The order of the low levels of He₂H₂⁴⁺ (line, R = 0.8 bohr)

Two electrons move in the continuum around fixed nuclei: H(1), He(1), He(2) and H(2) lie on a line in that order, with spacing R, where R = 0.8. In atomic units Ĥ = h₁ + h₂ + 1/r₁₂, with h = −∇²/2 − 1/r_H(1) − 2/r_He(1) − 2/r_He(2) − 1/r_H(2). Energies omit the nuclear repulsion, 2·2/0.8 + 4/0.8 + 2·2/1.6 + 1/2.4 ≈ 12.917. The point group is D∞h, of whose rotations about the z axis only multiples of 45° are used to sort the states. Levels are numbered 1¹Σg⁺, 2¹Σg⁺, … in each sector. How much of their order can be proved?

Bounds are rounded outwards (lower ones down, upper ones up). Gaps come from the printed numbers.

The states of h below −0.84 are counted by the eigenvalues above 1 of its Birman–Schwinger kernel. Expanding that in 2024 Sturmians, with a bound on the rest, shows that eigenvalue number 31 is at most 0.978, so there are only 30: 6×σg + 4×σu + 4×πu + 2×πg + 2×δg + δu + φu. Gaussian orbitals |i⟩ approximate those, and σu + 2×σg + πg + πu more allow for correlation. Bounds on their residuals prove h ≥ Σ eᵢ|i⟩⟨i| − 0.84(1 − P), where P projects on all 37. These are the main ones used below, with their radius about the centre of charge, their mean inverse distance from each kind of centre (which shows where they sit) and their e:

orbital | √⟨r²⟩ | ⟨1/r_H(1)⟩ | ⟨1/r_He(1)⟩ | e
1σg | 0.703 | 0.90 | 1.93 | −6.628
1σu | 1.05 | 1.10 | 1.46 | −4.606
1πu | 1.33 | 0.67 | 0.92 | −3.082
2σg | 1.64 | 0.93 | 0.88 | −2.939
3σg | 1.8 | 0.67 | 0.70 | −2.236
2σu | 2.2 | 0.64 | 0.78 | −2.085
1πg | 2.0 | 0.61 | 0.63 | −1.976
1δg | 2.2 | 0.47 | 0.54 | −1.717
2πu | 2.8 | 0.41 | 0.49 | −1.571
4σg | 3.3 | 0.42 | 0.44 | −1.447

Without repulsion a configuration has its bare energy, the sum of its e. A state with an electron outside P is only known to lie above −6.628 − 0.84 = −7.468, a ceiling on every bound from these orbitals. Bazley's projection restores part of the repulsion: by Cauchy–Schwarz, 1/r₁₂ is at least the operator that is (Q r₁₂ Q)⁻¹ on a set Q of configurations and 0 elsewhere, so that replacement lowers every level. Here Q holds all 1369 products, and the true Ĥ in the same space gives upper bounds (44 s). Each gap is relative to the level's distance below the one-electron ion at −6.626.

level | leading configuration (uncertified) | its bare energy | lower | upper | gap
1¹Σg⁺ | (1σg)² 98% | −6.628 − 6.628 = −13.256 | −11.971 | −11.884 | 1.7%
1³Σu⁺ | 1σg 1σu 99% | −6.628 − 4.606 = −11.234 | −10.422 | −10.400 | 0.58%
1¹Σu⁺ | 1σg 1σu 96% | −6.628 − 4.606 = −11.234 | −10.023 | −9.917 | 3.2%
1³Πu | 1σg 1πu 98% | −6.628 − 3.082 = −9.710 | −8.966 | −8.946 | 0.86%
1³Σg⁺ | 1σg 2σg 98% | −6.628 − 2.939 = −9.567 | −8.913 | −8.896 | 0.75%
1¹Πu | 1σg 1πu 95% | −6.628 − 3.082 = −9.710 | −8.854 | −8.804 | 2.3%
2¹Σg⁺ | 1σg 2σg 91% | −6.628 − 2.939 = −9.567 | −8.807 | −8.744 | 3.0%
3¹Σg⁺ | 1σg 3σg 57% | −6.628 − 2.236 = −8.864 | −8.356 | −8.329 | 1.6%
2³Σg⁺ | 1σg 3σg 96% | −6.628 − 2.236 = −8.864 | −8.273 | −8.251 | 1.4%
2³Σu⁺ | 1σg 2σu 95% | −6.628 − 2.085 = −8.713 | −8.185 | −8.161 | 1.6%
4¹Σg⁺ | (1σu)² 52% | −4.606 − 4.606 = −9.212 | −8.168 | −8.070 | 6.8%
2¹Σu⁺ | 1σg 2σu 87% | −6.628 − 2.085 = −8.713 | −8.124 | −8.064 | 4.2%
1³Πg | 1σg 1πg 96% | −6.628 − 1.976 = −8.604 | −8.056 | −8.034 | 1.6%
1¹Πg | 1σg 1πg 94% | −6.628 − 1.976 = −8.604 | −8.051 | −8.026 | 1.8%
1³Δg | 1σg 1δg 94% | −6.628 − 1.717 = −8.345 | −7.870 | −7.840 | 2.5%
1¹Δg | 1σg 1δg 94% | −6.628 − 1.717 = −8.345 | −7.868 | −7.834 | 2.8%
2³Πu | 1σg 2πu 93% | −6.628 − 1.571 = −8.199 | −7.782 | −7.766 | 1.4%
2¹Πu | 1σg 2πu 86% | −6.628 − 1.571 = −8.199 | −7.753 | −7.724 | 2.6%
3³Σg⁺ | 1σg 4σg 94% | −6.628 − 1.447 = −8.075 | −7.710 | −7.696 | 1.3%
5¹Σg⁺ | 1σg 4σg 86% | −6.628 − 1.447 = −8.075 | −7.681 | −7.650 | 3.0%

The same calculation puts every other level at −7.516 or above, so exactly 7·1 + 4·2 + 5·3 + 4·6 = 54 states lie lower, counting each level's spin and spatial degeneracy. The proved order is 1¹Σg⁺ < 1³Σu⁺ < 1¹Σu⁺ < 1³Πu < 1³Σg⁺ < {1¹Πu, 2¹Σg⁺} < 3¹Σg⁺ < 2³Σg⁺ < {2³Σu⁺, 4¹Σg⁺, 2¹Σu⁺} < {1³Πg, 1¹Πg} < {1³Δg, 1¹Δg} < 2³Πu < 2¹Πu < 3³Σg⁺ < 5¹Σg⁺, with chains of overlapping enclosures in braces. Within braces, 2³Σu⁺ lies below 2¹Σu⁺. Repulsion puts 2³Σg⁺ below 4¹Σg⁺, although 1σg 3σg starts 0.348 above (1σu)².

Separate Temple–Lehmann bounds with correlated Gaussians narrow 1¹Σg⁺ to [−11.89180288, −11.89179902], 1³Σu⁺ to [−10.40215775, −10.40214809], 1¹Σu⁺ to [−9.9296637, −9.9296465], 2¹Σg⁺ to [−8.75473, −8.75404], 3¹Σg⁺ to [−8.3346, −8.3334] and 4¹Σg⁺ to [−8.0896, −8.0868]. That sharpens the order to 1¹Σg⁺ < 1³Σu⁺ < 1¹Σu⁺ < 1³Πu < 1³Σg⁺ < 1¹Πu < 2¹Σg⁺ < 3¹Σg⁺ < 2³Σg⁺ < 2³Σu⁺ < {2¹Σu⁺, 4¹Σg⁺} < {1³Πg, 1¹Πg} < {1³Δg, 1¹Δg} < 2³Πu < 2¹Πu < 3³Σg⁺ < 5¹Σg⁺.

Where one configuration makes up at least half of both a triplet and a singlet of the same symmetry, the best of these enclosures test Hund's rule. The means are those of the pure configuration in each spin:

configuration | levels | ⟨r₁₂⟩ | ⟨1/r₁₂⟩ | singlet − triplet | lower level
1σg 1σu | 1³Σu⁺, 1¹Σu⁺ | 1.36, 0.943 | 0.854, 1.44 | [0.47248439, 0.47251125] | triplet
1σg 1πu | 1³Πu, 1¹Πu | 1.47, 1.31 | 0.794, 0.993 | [0.092, 0.162] | triplet
1σg 2σg | 1³Σg⁺, 2¹Σg⁺ | 1.67, 1.61 | 0.697, 0.897 | [0.14127, 0.15896] | triplet
1σg 3σg | 2³Σg⁺, 3¹Σg⁺ | 1.83, 1.82 | 0.637, 0.690 | [−0.0836, −0.0604] | singlet
1σg 2σu | 2³Σu⁺, 2¹Σu⁺ | 2.13, 2.11 | 0.581, 0.708 | [0.037, 0.121] | triplet
1σg 1πg | 1³Πg, 1¹Πg | 1.95, 1.94 | 0.603, 0.634 | [−0.017, 0.030] | undecided
1σg 1δg | 1³Δg, 1¹Δg | 2.19, 2.18 | 0.532, 0.544 | [−0.028, 0.036] | undecided
1σg 2πu | 2³Πu, 2¹Πu | 2.74, 2.72 | 0.453, 0.507 | [0.013, 0.058] | triplet
1σg 4σg | 3³Σg⁺, 5¹Σg⁺ | 3.15, 3.14 | 0.393, 0.442 | [0.015, 0.060] | triplet